Effective mass along ∇x from the ground state's density, in a simple cubic lattice with space group P4̄3n

In the infinite continuum, H = −∇² + (∇²√ρ)/√ρ has ground state √ρ, where

ρ = 1 + 0.15 C₁ − 0.1 C₂ − 0.2 C₃
C₁ = cos 2x cos y − cos 2x cos z + cyclic
C₂ = cos 2x cos y cos z + cyclic
C₃ = sin 2x sin y sin z + cyclic

For small k along ∇x the lowest band is φ|k|². Bound φ = m/m*, which is also a mean-field condensate's superfluid fraction at this density. “+ cyclic” adds the two images, under x → y → z → x, of all the terms before it in its sum.

Bounds are rounded outwards (lower ones down, upper ones up). Percentages come from the printed numbers.

For periodic u, the state √ρ exp(iκ(x + u)) has energy κ²J, where J = ⟨ρ|∇(x + u)|²⟩ is a mean over the cell. The best u is exact to order κ², so φ = min J. Subdividing the cell proves 0.29 ≤ ρ ≤ 1.51, so φ ≥ 0.29. By Cauchy–Schwarz, any conserved current also gives a lower bound. A uniform one gives φ ≥ 1/⟨1/ρ⟩ ≥ 0.93, and straight streamlines (Leggett) the mean of each line's harmonic mean, φ ≥ 0.95. At fixed x, ρ averages to 1, so no u(x) improves on φ ≤ 1.

Any u has a residual r = ∇·ρ∇(x + u), and correcting it would lower J by exactly ⟨r (−∇·ρ∇)⁻¹ r⟩. Replacing ρ there by its extremes puts the minimum between J − R/0.29 and J − R/1.51, where R = ⟨r (−∇²)⁻¹ r⟩. These 26 waves are needed, with −∇²f = tf:

wave | t | mean square
f₁ = sin 2x cos y − sin 2x cos z | 5 | 1/2
f₂ = sin x cos 2y − sin x cos 2z | 5 | 1/2
f₃ = cos 2x sin y sin z | 6 | 1/8
f₄ = sin 2x cos y cos z | 6 | 1/8
f₅ = cos x sin 2y sin z + cos x sin y sin 2z | 6 | 1/4
f₆ = sin x cos 2y cos z + sin x cos y cos 2z | 6 | 1/4
f₇ = sin x cos y + sin x cos z | 2 | 1/2
f₈ = sin 2y sin z − sin y sin 2z | 5 | 1/2
f₉ = sin 2x cos 2y + sin 2x cos 2z | 8 | 1/2
f₁₀ = sin 3x cos y + sin 3x cos z | 10 | 1/2
f₁₁ = sin x cos 3y + sin x cos 3z | 10 | 1/2
f₁₂ = cos x sin 3y sin z − cos x sin y sin 3z | 11 | 1/4
f₁₃ = sin x cos 3y cos z − sin x cos y cos 3z | 11 | 1/4
f₁₄ = sin 2x cos 2y cos 2z | 12 | 1/8
f₁₅ = sin 3x cos 2y − sin 3x cos 2z | 13 | 1/2
f₁₆ = sin 3x cos 2y cos z + sin 3x cos y cos 2z | 14 | 1/4
f₁₇ = sin 2x cos 3y cos z + sin 2x cos y cos 3z | 14 | 1/4
f₁₈ = sin 4x | 16 | 1/2
f₁₉ = sin 4x cos y − sin 4x cos z | 17 | 1/2
f₂₀ = sin 4x cos y cos z | 18 | 1/8
f₂₁ = sin 3x cos 3y + sin 3x cos 3z | 18 | 1/2
f₂₂ = cos 3x sin 3y sin z − cos 3x sin y sin 3z | 19 | 1/4
f₂₃ = sin 3x cos 3y cos z − sin 3x cos y cos 3z | 19 | 1/4
f₂₄ = sin 4x cos 2y + sin 4x cos 2z | 20 | 1/2
f₂₅ = cos 4x sin 2y sin z − cos 4x sin y sin 2z | 21 | 1/4
f₂₆ = sin 4x cos 2y cos z − sin 4x cos y cos 2z | 21 | 1/4

∇x·∇C₁ = −2 f₁ + f₂, ∇x·∇C₂ = −2 f₄ − f₆ and ∇x·∇C₃ = 2 f₃ + f₅. So u = 0 has r = −0.3 f₁ + 0.15 f₂ − 0.4 f₃ + 0.2 f₄ − 0.2 f₅ + 0.1 f₆ and R = 0.3²×(1/2)/5 + 0.15²×(1/2)/5 + 0.4²×(1/8)/6 + 0.2²×(1/8)/6 + 0.2²×(1/4)/6 + 0.1²×(1/4)/6 ≈ 0.01750, giving 0.939 ≤ φ ≤ 0.989, which gains nothing from below. Next vary u in f₁.

−∇·(C₁∇f₁) = 3 f₄ + (3/2) f₆ − (1/4) f₇ − 2 f₉ − (5/4) f₁₀ − (5/4) f₁₁ − 6 f₁₄ + (7/2) f₁₆ + (7/2) f₁₇ + 4 f₁₈ − 9 f₂₀ − (9/4) f₂₁ + (5/2) f₂₄
−∇·(C₂∇f₁) = −(1/2) f₂ + (5/4) f₁₃ − (3/2) f₁₅ − 2 f₁₉ + (9/4) f₂₃ + (5/2) f₂₆
−∇·(C₃∇f₁) = (1/2) f₈ + (5/4) f₁₂ − (9/4) f₂₂ − (5/2) f₂₅

With coefficient c₁, J = 1 + 0.3 c₁ + 2.5 c₁². Near its minimum, u = −0.06 f₁ has J ≈ 0.9910 and
r = 0.153 f₂ − 0.4 f₃ + 0.227 f₄ − 0.2 f₅ + 0.1135 f₆ − 0.00225 f₇ − 0.006 f₈ − 0.018 f₉ − 0.01125 f₁₀ − 0.01125 f₁₁ − 0.015 f₁₂ − 0.0075 f₁₃ − 0.054 f₁₄ + 0.009 f₁₅ + 0.0315 f₁₆ + 0.0315 f₁₇ + 0.036 f₁₈ + 0.012 f₁₉ − 0.081 f₂₀ − 0.02025 f₂₁ + 0.027 f₂₂ − 0.0135 f₂₃ + 0.0225 f₂₄ + 0.03 f₂₅ − 0.015 f₂₆.
Then R ≈ 0.00920 (its largest parts being 36% from f₃, 25% from f₂ and 18% from f₅), so 0.959 ≤ φ ≤ 0.985. The best u has the symmetry of ∇x·∇ρ, and all such waves up to a cutoff give:

symmetrized waves in u | J ≤ | φ ≥ | φ ≤ | width/(1 − φ) | time
10 with t ≤ 6 | 0.9822 | 0.9803 | 0.9818 | 8.1% | 1 ms
24 with t ≤ 13 | 0.9820 | 0.9805 | 0.9818 | 7.0% | 1 ms
53 with t ≤ 21 | 0.98155 | 0.98140 | 0.98153 | 0.70% | 1 ms
117 with t ≤ 37 | 0.981508 | 0.981477 | 0.981503 | 0.14% | 2 ms
259 with t ≤ 62 | 0.9814974 | 0.9814953 | 0.9814970 | 0.0092% | 3 ms
465 with t ≤ 91 | 0.98149657 | 0.98149637 | 0.98149653 | 0.00086% | 12 ms

So 1.01885230 ≤ m*/m ≤ 1.01885247. Second order in ρ − 1 gives 1 − 0.01750, which is provably too high, by about 5.4% of 1 − φ.

Changing the modulation gives:

ρ | second order | certified φ
1 + 0.075 C₁ − 0.05 C₂ − 0.1 C₃ | 0.9956 | [0.9955, 0.9956]
1 − 0.1 C₂ − 0.2 C₃ | 0.9938 | [0.9937, 0.9938]
1 + 0.15 C₁ − 0.2 C₃ | 0.9838 | [0.9832, 0.9833]
1 + 0.15 C₁ − 0.1 C₂ | 0.9875 | [0.9865, 0.9866]